Casimir bounds for Fe₄ as a sulfide-bridged cubane

Sites 1, 2, 3 are Fe³⁺ (s = 5/2); site 4 is Fe²⁺ (s = 2). H = Σ J Sᵢ·Sⱼ over 6 bonds (model values, cm⁻¹):
J = 200 on 1–2, 1–3, 2–3
J = 150 on 1–4, 2–4, 3–4
Bound E₀, the lowest of its 1080 energies, by splitting H into solvable pieces.

Bounds are rounded outwards (lower ones down, upper ones up). Gaps come from the printed bounds.

If H is a sum of pieces, E₀ is at least the sum of their lowest eigenvalues. S(A) sums the spins on the sites A, so S(A)² = Σ s(s+1) + 2Σ Sᵢ·Sⱼ. Two such spins of sizes a and b, coupled to c (written a ⊗ b → c), have S(A)·S(B) = [c(c+1) − a(a+1) − b(b+1)]/2. Images are under the 6 symmetries generated by (2 3) and (1 2).

Minimizing each bond, E₀ ≥ −3×200×(5/2)×(5/2 + 1) − 3×150×2×(5/2 + 1) = −8400. That would need S₁·S(2,3,4) = −2×8.75 − 7 = −24.5, below its minimum −20.

A star is a site with some of its neighbours. A linear program shares the couplings among stars:
  100 S₁·S(2,3,4) ≥ −100×(5/2)×(7 + 1) = −2000; likewise S₂·S(1,3,4) and S₃·S(1,2,4)
  50 S₄·S(1,2,3) ≥ −50×2×(15/2 + 1) = −850
Pairs in several pieces get their full J: 2×100 = 200 on 1–2; 100 + 50 = 150 on 1–4 (and pairs equivalent by symmetry). So E₀ ≥ −3×2000 − 850 = −6850. No weights do better: ⟨Sᵢ·Sⱼ⟩ = −43/6 on 1–2, 1–3, 2–3; −17/3 on 1–4, 2–4, 3–4 obeys all such inequalities at this energy. But it makes S(1,2,3,4)² = 32.25 + 2×(−3×43/6 − 3×17/3) = −44.75, below its minimum 0.75.

Adding triangles and tetrahedra:
  75 S(1,2,3,4)² ≥ 75×(1/2)×(3/2) = 56.25
  25 S(1,2,3)² ≥ 25×(1/2)×(3/2) = 18.75
Pairs in several pieces get their full J: 150 + 50 = 200 on 1–2. Subtract the squares' s(s+1) terms, 300×8.75 + 75×6 = 3075. So E₀ ≥ 56.25 + 18.75 − 3075 = −3000. Bicliques such as S(1,2)·S(3,4) gain nothing.

S(A)², S(B)² and S(A)·S(B) commute, so mixed pieces are solvable too, bonded or not:
  150 S₄·S(1,2,3) + 100 S(1,2,3)² is least at 2 ⊗ 3/2 → 1/2: 150×(−4.5) + 100×3.75 = −300
Subtract the squares' s(s+1) terms, 300×8.75 = 2625. So E₀ ≥ −300 − 2625 = −2925.

Any state's mean energy bounds E₀ from above. A collinear state with 2, 3 down frustrates 1–4, 2–3 and gives −2×1250 − 2×750 + 750 + 1250 = −2000. In a coupled state Sᵢ acts as gᵢS(A) (projection theorem), with g = 1 at first. Joining A to B adds the energy K times the product S(A)·S(B), where K = Σ J gᵢgⱼ over the bonds between them:
  S₂ with S₃, 5/2 ⊗ 5/2 → 1: product (2 − 8.75 − 8.75)/2 = −7.75, K = 200, energy −1550; g scales by 1/2 and 1/2.
  S₁ with S(2,3), 5/2 ⊗ 1 → 3/2: product (3.75 − 8.75 − 2)/2 = −3.5, K = 2×200×(1/2) = 200, energy −700; g scales by (8.75 − 3.5)/3.75 = 7/5 and −2/5.
  S(1,2,3) with S₄, 3/2 ⊗ 2 → 1/2: product (0.75 − 3.75 − 6)/2 = −4.5, K = 150×(7/5) + 2×150×(−1/5) = 150, energy −675.
So E₀ ≤ −1550 − 700 − 675 = −2925, with S = 1/2.

method | certified E₀ | relative gap to −2925.0
6 bonds | ≥ −8400.0 | 187%
+ 16 stars | ≥ −6850.0 | 134%
+ 5 triangles and tetrahedra | ≥ −3000.0 | 2.6%
+ 3 bicliques | ≥ −3000.0 | 2.6%
1 piece as above | ≥ −2925.0 | 0
SDP, ⟨O†O⟩ ≥ 0 for O linear in the spins (2 moments, <0.1 s) | ≥ −2962.6 | 1.3%
SDP, O quadratic (8 moments, <0.1 s) | ≥ −2931.3 | 0.22%
collinear | ≤ −2000.0 | 32%
coupled | ≤ −2925.0 | 0

The bounds meet: E₀ = −2925 cm⁻¹ exactly, and the coupled state minimizes every piece of the last split at once.